A particle in a hexomino

A · · B
C D E F

A to F are unit squares. Bound the lowest eigenvalue λ of the continuum −∇² in the lettered region, with ψ = 0 on its walls. How much does λ rise when one square is removed?

Bounds, including those on each rise, are rounded outwards (lower ones down, upper ones up). Gaps and rises come from the printed bounds.

Enlarging the region lowers λ, so the enclosing 4×2 box gives λ ≥ π²(1/16 + 1/4) ≥ 3.084. Rounding it into a disc of the same area 6 also lowers it (Faber–Krahn), so λ ≥ 2.4048²π/6 ≥ 3.028. Along a wall-to-wall chord of length ℓ, the kinetic energy is at least π²/ℓ² per unit probability. Summed over the axis-parallel chords through a point, 1/ℓ² is 1/16 + 1/4 = 5/16 in C and F; 1/16 + 1 = 17/16 in D and E; 1/4 + 1 = 5/4 in A and B. So λ ≥ 5π²/16 ≥ 3.084.

The inscribed 4×1 rectangle CDEF gives λ ≤ 17π²/16 ≤ 10.49. A better trial state mixes the normalized ground states of three rectangles, each extended by zero: u₁ on CDEF (4×1, level 10.49), u₂ on AC (1×2, level 12.34) and u₃ on BF (1×2, level 12.34). Where they overlap, (∫uᵢuⱼ, ∫∇uᵢ·∇uⱼ) is (0.144, 0.445) for u₁u₂ and u₁u₃. These are rounded to the safe side, and ψ = 5u₁ + 2u₂ + 2u₃ has ∫ψ² ≥ 38.76 and ∫|∇ψ|² ≤ 378.77, so λ ≤ 9.773.

Hersch's method gives each shared edge its own number p, and adds p∫ψ² over that edge to the energy on one side and −p∫ψ² on the other, which changes nothing in total. Each square then separates into intervals with these Robin coefficients at their ends (∞ at walls), and λ is at least the lowest square's level. The table gives each interval's two coefficients and its ground state, with rounded constants and coordinates measured within the square, and adds up the exact levels, each rounded down.

square | x ends: ground state | y ends: ground state | level ≥
A | (∞, ∞): sin(πx) | (−1.4, ∞): sinh(1.14(1−y)) | 9.86 − 1.31 = 8.55
B | (∞, ∞): sin(πx) | (−1.4, ∞): sinh(1.14(1−y)) | 9.86 − 1.31 = 8.55
C | (∞, 0.9): sin(1.99x) | (∞, 1.4): sin(2.15y) | 3.97 + 4.61 = 8.58
D | (−0.9, 0): cosh(1.12(1−x)) | (∞, ∞): sin(πy) | −1.25 + 9.86 = 8.61
E | (0, −0.9): cosh(1.12x) | (∞, ∞): sin(πy) | −1.25 + 9.86 = 8.61
F | (0.9, ∞): sin(1.99(1−x)) | (∞, 1.4): sin(2.15y) | 3.97 + 4.61 = 8.58

Hence λ ≥ 8.55, set by A and B. Subdividing tightens this. Each row below uses the optimal p on its grid for the lower bound, and Rayleigh–Ritz with piecewise biquadratic functions for the upper one. Graded parts grow as 1:3:5:… from both ends.

parts per side | numbers p | functions | lower | upper | gap/upper | time
1 | 5 | 11 | 8.60 | 9.45 | 9.0% | 7 ms
2 equal | 34 | 69 | 8.78 | 9.31 | 5.7% | 10 ms
4 equal | 164 | 329 | 8.99 | 9.24 | 2.7% | 20 ms
8 equal | 712 | 1425 | 9.11 | 9.22 | 1.2% | 70 ms
8 graded | 712 | 1425 | 9.155 | 9.206 | 0.55% | 70 ms
16 graded | 2960 | 5921 | 9.189 | 9.204 | 0.16% | 0.3 s

The certificate's 8.55 closes 89% of the gap between the chords' 3.084 and the upper bound 9.204.

Removing a square can only raise λ. The same method encloses the new level, here for three of the squares, beside the (uncertified) probability that it held before. Rises are measured from [9.189, 9.204].

removed | probability | lower | upper | rise
A | 6.3% | 9.342 | 9.367 | 1.4% to 2.0%
C, which cuts off A | 24% | 9.380 | 9.407 | 1.9% to 2.4%
D, which cuts off AC | 20% | 9.611 | 9.641 | 4.4% to 5.0%